How much charge puts OB¹²⁺'s 2pπ level at −12.5?

An electron in ℝ³ has H = −½Δ − λ(8/r_A + 5/r_B) in atomic units, with A and B fixed 0.4 apart. 2pπ is the lowest level with axial angular momentum 1. We enclose the coupling λ at which its energy is −12.5.

Bounds are rounded outwards (lower ones down, upper ones up), and the denominator ⟨P·WP⟩ is rounded down. Gaps come from the printed bounds.

Put ξ = (r_A+r_B)/0.4, η = (r_B−r_A)/0.4 and ψ = (x+iy)e^(−ξ)P(ξ,η), with AB along z. Times 2r_Ar_B, the equation becomes LP = λWP, with W = 5.2ξ + 1.2η ≥ 4 and
LP = −(ξ²−1)(P_ξξ − 2P_ξ) − 4ξ(P_ξ − P) − (1−η²)(P_ηη − P) + 4ηP_η.
L is symmetric for the weight [(ξ²−1)(1−η²)]e^(−2ξ), under which ξ and η are independent, with ⟨ξ⟩ = 13/6, ⟨ξ²⟩ = 16/3, ⟨ξ³⟩ = 15, ⟨ξ⁴⟩ = 289/6, ⟨η²⟩ = 1/5, ⟨η⁴⟩ = 3/35, ⟨η⁶⟩ = 1/21 and ⟨η⁸⟩ = 1/33.

λ is the lowest eigenvalue of this problem, and Temple's bound needs a floor ρ under the second. The values of 1/λ are the eigenvalues of the attraction relative to −½Δ + 12.5. For one charge Z they are (1/5)Z times 1/2 (once), 1/3, 1/4, …, from hydrogen's levels at m = 1. By Weyl's inequality, the sum's second is at most A's second plus B's first. So 1/λ₂ ≤ (8/5)(1/3) + (1)(1/2), and ρ = 30/31 will do. Adding the two top ones already gives λ ≥ 10/13.

L acts as
L(1) = 1 + 4ξ − η²,
L(η) = 5η + 4ξη − η³,
L(ξη²) = −2ξ − 2η² + 7ξη² + 6ξ²η² − ξη⁴,
L(ξ) = −2 − 3ξ + 6ξ² − ξη²,
so P = 18 + ξ + 5η + ξη² has LP = 16 + 67ξ + 25η + 6ξ² + 20ξη − 20η² + 6ξη² − 5η³ + 6ξ²η² − ξη⁴ and WP = 93.6ξ + 21.6η + 5.2ξ² + 27.2ξη + 6η² + 5.2ξ²η² + 1.2ξη³.
Then ⟨P·LP⟩/⟨P·WP⟩ ≈ 4230.013/5071.327, the mean, is between 0.8341 and 0.83411, so λ ≤ 0.83411. The residual f = LP − 0.83WP is
16 − 10.688ξ + 7.072η + 1.684ξ² − 2.576ξη − 24.98η² + 6ξη² − 5η³ + 1.684ξ²η² − 0.996ξη³ − ξη⁴.
Averaged over η, f² is about 154.75 − 228.69ξ + 135.40ξ² − 37.872ξ³ + 4.2133ξ⁴, and its exact coefficients give ⟨f²⟩ ≤ 16.3. The variance is at most ⟨f²/W⟩/⟨P·WP⟩, and W ≥ 4 puts that under 16.3/(4×5071.327) ≤ 0.000804. Temple's bound, mean − variance/(ρ − mean), is λ ≥ 0.8341 − 0.000804/(30/31 − 0.83411) ≥ 0.8280.

Goerisch's device recovers what W ≥ 4 wastes: for any polynomial w, ⟨f²/W⟩ ≤ 2⟨fw⟩ − ⟨Ww²⟩ + ⟨(f−Ww)²⟩/4. From 4.08 at w = 0, the best w of degrees (0,1) in ξ and η gives 3.44 (λ ≥ 0.82902), (1,2) gives 1.77 (λ ≥ 0.83148), (1,4) gives 1.68 (λ ≥ 0.83162), (2,6) gives 1.29 (λ ≥ 0.83219) and (4,8) gives 1.18 (λ ≥ 0.83235).

At w = 0, dropping any term but the 18 from 18 + ξ + 5η + ξη² leaves [0.799, 0.839] without 5η, [0.821, 0.835] without ξη² and [0.823, 0.835] without ξ.

Lehmann's method maximizes Temple's bound over all P of given degrees in ξ and η, still with ρ = 30/31. The small w has the same degrees as P, and the large w, which the gap refers to, one more in ξ and two more in η. Each row raises whichever degree turns out to help more.
degrees | λ ≥ (small w) | λ ≥ (large w) | λ ≤ | gap/λ | time
(0,0) | 0.785 | 0.816 | 0.841 | 3.0% | 2 ms
(0,1) | 0.813 | 0.825 | 0.836 | 1.3% | 3 ms
(1,1) | 0.8234 | 0.8297 | 0.8346 | 0.59% | 6 ms
(1,2) | 0.83271 | 0.83331 | 0.83394 | 0.076% | 10 ms
(2,2) | 0.83347 | 0.83370 | 0.83390 | 0.024% | 20 ms
(2,3) | 0.833718 | 0.833793 | 0.833883 | 0.011% | 40 ms
(3,3) | 0.833837 | 0.833857 | 0.833879 | 0.0026% | 60 ms
(4,3) | 0.8338611 | 0.8338698 | 0.8338778 | 0.00096% | 0.1 s
(4,4) | 0.8338702 | 0.8338733 | 0.8338776 | 0.00052% | 0.2 s

By scaling, charges 8 and 5 at the distance 0.4λ have the energy (−12.5)/λ². By the virial theorem, distance times energy falls as they part, so OB¹²⁺ at 0.4 has 2pπ below (−12.5)/0.833878 ≤ −14.99.